The ground-state spin of Mn₃Cr₃ as a doubly bridged pair of triangles

Sites 1, 2, 3 are Mn²⁺ (s = 5/2); sites 4, 5, 6 are Cr³⁺ (s = 3/2). H = Σ J Sᵢ·Sⱼ over 8 bonds (model values, cm⁻¹):
J = 10 on 4–5, 4–6, 5–6
J = 4 on 1–2, 1–3, 2–3, 2–5, 3–4
Without diagonalizing, which total spin from 0 to 12 has the least energy E(S)? M is the total Sᶻ.

Bounds are rounded outwards (lower ones down, upper ones up) unless marked “about”. Differences and the percentage come from the printed bounds.

Lieb–Mattis fails on the loop 1–2–3–1, with its 3 antiferromagnetic bonds. A best collinear state turns 2, 4 down and frustrates 1–3, 5–6, for an energy −172.5 + 2×47.5 = −77.5 and |M| = 4. Others tie with it at |M| = 1.

S(A) sums the spins on the sites A, and a ⊗ b → c gives the sizes of two spins and of their sum. In a coupled state Sᵢ acts as gᵢS(A) (projection theorem), with g = 1 at first. Joining A to B adds the energy K times the product S(A)·S(B), where K = Σ J gᵢgⱼ over the bonds between them:
  S₄ with S₆, 3/2 ⊗ 3/2 → 2: product (6 − 3.75 − 3.75)/2 = −0.75, K = 10, energy −7.5; g scales by 1/2 and 1/2.
  S₁ with S₃, 5/2 ⊗ 5/2 → 3: product (12 − 8.75 − 8.75)/2 = −2.75, K = 4, energy −11; g scales by 1/2 and 1/2.
  S(1,3) with S₅, 3 ⊗ 3/2 → 9/2: product (24.75 − 12 − 3.75)/2 = 4.5, K = 0, energy 0; g scales by (12 + 4.5)/24.75 = 2/3 and 1/3.
  S₂ with S(4,6), 5/2 ⊗ 2 → 9/2: product (24.75 − 8.75 − 6)/2 = 5, K = 0, energy 0; g scales by (8.75 + 5)/24.75 = 5/9 and 4/9.
  S(1,3,5) with S(2,4,6), 9/2 ⊗ 9/2 → 0: product (0 − 24.75 − 24.75)/2 = −24.75, K = 3×4×(1/3)×(5/9) + 4×(2/9)×(1/3) + 2×10×(2/9)×(1/3) = 4, energy −99.
So min E ≤ −7.5 − 11 − 99 = −117.5, with S = 0. A matrix-product state certifies E(0) ≤ −130.41. Any sector with a lower bound above that is out.

Split H − 10M into solvable pieces, whose minima add up to a lower bound. M′ is a piece's own M:
  4 S₂·S₅ is least at 5/2 ⊗ 3/2 → 1: 4×(−5.25) = −21; likewise S₃·S₄
  2 S(1,2,3)² − 10M′ is least at spin 3/2: 2×3.75 − 10×(3/2) = −7.5
  5 S(4,5,6)² − 10M′ is least at spin 1/2: 5×0.75 − 10×(1/2) = −1.25
The pieces' fields total 10 on every site. Subtract the squares' s(s+1) terms, 108.75. The sum is −2×21 − 7.5 − 1.25 − 108.75 = −159.5, so at M = S, E(S) ≥ −159.5 + 10S. That reaches −130.41 at S ≈ 2.91, and excludes S ≥ 3.

A moment bound minimizes ⟨H⟩ requiring only ⟨O†O⟩ ≥ 0 for spin polynomials O of a given degree (at degree 3, scalars and vectors on connected sites), and that S² acts as S(S+1) in the moments used. Optimality adds two facts about a sector's lowest state: ⟨[H, Sᵢ·Sⱼ×Sₖ]⟩ = 0, and ⟨[O, [H, O]]⟩ ≥ 0 for O = Σ c Sᵢ·Sⱼ. Certified bounds on E(S) (costs are for S = 0), with a dash where one wasn't run:
S | multiplets | degree 1 (9 moments, <0.1 s) ≥ | degree 2 (75, <0.1 s) ≥ | + optimality (75, <0.1 s) ≥ | + degree 3 (279, 0.8 s) ≥ | trial ≤
0 | 52 | −154.58 | −133.36 | −132.82 | −130.68 | −130.41
1 | 147 | −151.72 | −130.63 | −130.11 | −128.04 | −127.62
2 | 215 | −146.01 | −124.85 | – | – | –
3 | 247 | −137.44 | −116.06 | – | – | –
The spins not listed are already excluded.

Degree 1 removes none; degree 2 removes S = 2; optimality removes S = 1. E(0) is enclosed to 0.27 cm⁻¹ (0.21% of 130.41). So the ground state has S = 0, and not the collinear 1 or 4. The lowest level of another spin lies between −128.04 + 130.41 = 2.37 and −127.62 + 130.68 = 3.06 cm⁻¹ higher. In H − hM, no higher spin crosses before h = 2.37 cm⁻¹, about 2.5 T at g = 2 (0.9337 cm⁻¹ per tesla).

Uncertified, symmetrized ⟨Sᵢ·Sⱼ⟩ at S = 0 in the last relaxation (trial state in brackets), for one bond of each symmetry class: −4.39 (−4.35) on 1–2, −3.60 (−3.61) on 2–3, −4.05 (−4.12) on 2–5, −1.25 (−1.25) on 4–5, −1.81 (−1.78) on 4–6.